Error bounds on the number of promoted electrons in PO₂⁻

PO₂⁻ lies in the yz plane, with z pointing from P along the bisector of its two equal bonds. It has P–O = 1.53 Å and ∠OPO = 118°. Ĥ is the Coulomb Hamiltonian of 16 electrons (16 more are frozen) in 11 orbitals: 3b₂² 6a₁² 4b₂² 7a₁² 2b₁² 5b₂² 1a₂² 8a₁² of Hartree–Fock (RHF) in aug-cc-pVDZ, and the 3 virtual combinations closest to the STO-3G space. Its rounded integrals define a finite-basis problem, not the continuum one. Energies are in mEh, with totals counted from E(RHF) = −490.545 Eh. The Fock levels are 3b₂ −1053 (84% on O), 6a₁ −496 (63% on O), 4b₂ −362 (84% on O), 7a₁ −340 (70% on O), 2b₁ −315 (67% on O), 5b₂ −238 (99% on O), 1a₂ −227 (100% on O), 8a₁ −161 (52% on O), 3b₁ 395 (68% on P), 9a₁ 708 (62% on P) and 6b₂ 787 (68% on P). Percentages are uncertified weights of orbitals on sets of like atoms and, below, of vectors in excitations i → a of the RHF determinant (only the largest are listed).

ψ is the lowest of 2351 ¹A₁ states (in C₂v), and A is the number of promoted electrons, the total occupation of the orbitals that RHF leaves empty. Operators are projected on these states. Enclose ⟨A⟩ in ψ from the means E, a and standard deviations σ, Δ of Ĥ, A in trial states φ: configuration interaction truncated by excitation rank. A sharp floor under the second level may be used. Bounds are rounded outwards. Widths are taken from the printed bounds; other table entries, intermediate steps and diagnostics use unrounded values.

As an exception, ratios quoted in the text come from the printed numbers. Bounds on sin θ are rounded up, and the worst-case cos θ down.

The one-electron matrix of A has the rounded eigenvalues 0 (×8), 1 (×3). Filling the unrounded ones from either end with 8 pairs gives A₋ = 0 ≤ A ≤ A₊ = 6. The determinant is an eigenstate of A, with Δ = 0, and its σ² = 357² is 7.8% 5b₂ 1a₂ → 3b₁ 9a₁, 7.8% 4b₂ 2b₁ → 3b₁ 6b₂ and 7.6% 1a₂ 8a₁ → 3b₁ 6b₂. The second ¹A₁ level (74% 2b₁ → 3b₁), rounded down, is β = 319. A verified Cholesky factorization of Ĥ − β plus a rank-one term proves that only ψ lies below it (this step needs the whole matrix, and is not timed below).

Write ψ = φ cos θ + χ sin θ, with χ ⊥ φ. Any admixture of levels above β adds to the spread of φ's energy, so (Temple, Eckart) tan θ ≤ σ/(β − E), which for CISD is 137.6/(319 + 75.5): at worst, sin θ = 0.330 and cos θ = 0.9439. If B ⪰ 0 has mean b in φ, Cauchy–Schwarz gives ⟨B⟩ ≥ ⟨ψ|B|φ⟩²/b ≥ (b cos θ − Δ sin θ)²/b for a positive bracket (Weinhold). Here a = 0.097 and Δ = 0.4224. For B = A the bracket is 0.097×0.9439 − 0.4224×0.330 = −0.048, which adds nothing to A₋. For B = 6 − A the bracket is 5.903×0.9439 − 0.4224×0.330 = 5.432, so ⟨A⟩ ≤ 6 − 5.432²/5.903 ≈ 1.00.

The same steps for each trial state, with the milliseconds taken to find it, give:
φ | dimension | ms | E | σ | a | Δ | sin θ ≤ | lower | upper
RHF | 1 | <0.1 | 0.0 | 357 | 0.000 | 0 | 0.746 | A₋ | 3.34
CISD | 94 | 0.7 | −75.5 | 138 | 0.097 | 0.422 | 0.330 | A₋ | 1.00
CISDT | 445 | 11 | −80.7 | 71.7 | 0.117 | 0.470 | 0.177 | A₋ | 0.47
CISDTQ | 1269 | 210 | −82.4 | 23.6 | 0.124 | 0.487 | 0.0588 | 0.07 | 0.21
CISDTQ5 | 2031 | 1200 | −82.5 | 5.52 | 0.125 | 0.489 | 0.0138 | 0.111 | 0.140

Every other configuration has A ≥ 1, so the RHF determinant has a weight of at least 0.860 in ψ. The width at CISDTQ5 is 23% of 0.125, the distance from RHF's 0 to the uncertified true 0.125.

Diagonalization (uncertified) gives E₀ = −82.51 and ⟨A⟩ = 0.1247, and locates the slack. For some of the trial states, the table compares the bound on sin θ that an exact E₀ would allow with the true value, and then shows what the error χ is made of and how much it changes ⟨A⟩:
φ | E − E₀ | Eckart's √((E − E₀)/(β − E₀)) | true sin θ | χ | cosine of χ and (A − a)φ | linear term, sin 2θ ⟨χ, Aφ⟩ | ⟨A⟩ − a
CISD | 7.0 | 0.14 | 0.060 | 66% triples | 0.34 | 0.017 | 0.027
CISDT | 1.8 | 0.067 | 0.026 | 89% quadruples | 0.19 | 0.0048 | 0.0075
CISDTQ | 0.13 | 0.019 | 0.0060 | 88% 5-fold excitations | 0.10 | 0.00059 | 0.00077
CISDTQ5 | 0.0066 | 0.0041 | 0.0012 | 97% 6-fold excitations | 0.032 | 3.8×10⁻⁵ | 4.7×10⁻⁵

At CISDT, the bound on sin θ is 6.8 times the truth: it allows for an error only 402 above E₀, while the root-mean-square excitation is 2710. For CISDT, (A − a)φ is 83% doubles and χ mainly quadruples, and taking the two as parallel overstates the linear term 5.3-fold.

With CISDTQ5's sin θ ≤ 0.0138, other observables are bounded too:
observable | range | RHF | a | Δ | lower | upper
dipole moment μ_z, Σqz over all charges q, about the centre of nuclear charge (in D) | [−17.3, 17.6] | −1.59 | −1.25 | 3.51 | −1.35 | −1.14
inverse-distance sum at O, Σ1/r over the active electrons, with r measured from the O nucleus, averaged over the 2 such atoms (in a₀⁻¹) | [7.7, 10.15] | 8.916 | 8.884 | 0.362 | 8.873 | 8.895

Varying P–O, with new orbitals, CISDTQ5 gives:
P–O | β − E | σ | sin θ ≤ | range | a | Δ | lower | upper
1.30 Å | 581 | 2.76 | 0.00475 | [0, 6] | 0.0672 | 0.363 | 0.0637 | 0.0708
1.53 Å | 402 | 5.52 | 0.0138 | [0, 6] | 0.125 | 0.489 | 0.111 | 0.140
1.80 Å | 251 | 11.0 | 0.0437 | [0, 6] | 0.26 | 0.692 | 0.20 | 0.34
2.10 Å | 151 | 16.9 | 0.112 | [0, 6] | 0.62 | 0.940 | 0.42 | 0.90
2.40 Å | 87 | 16.2 | 0.183 | [0, 6] | 1.23 | 1.05 | 0.84 | 1.76

So ⟨A⟩ rises at each step up to 2.10 Å.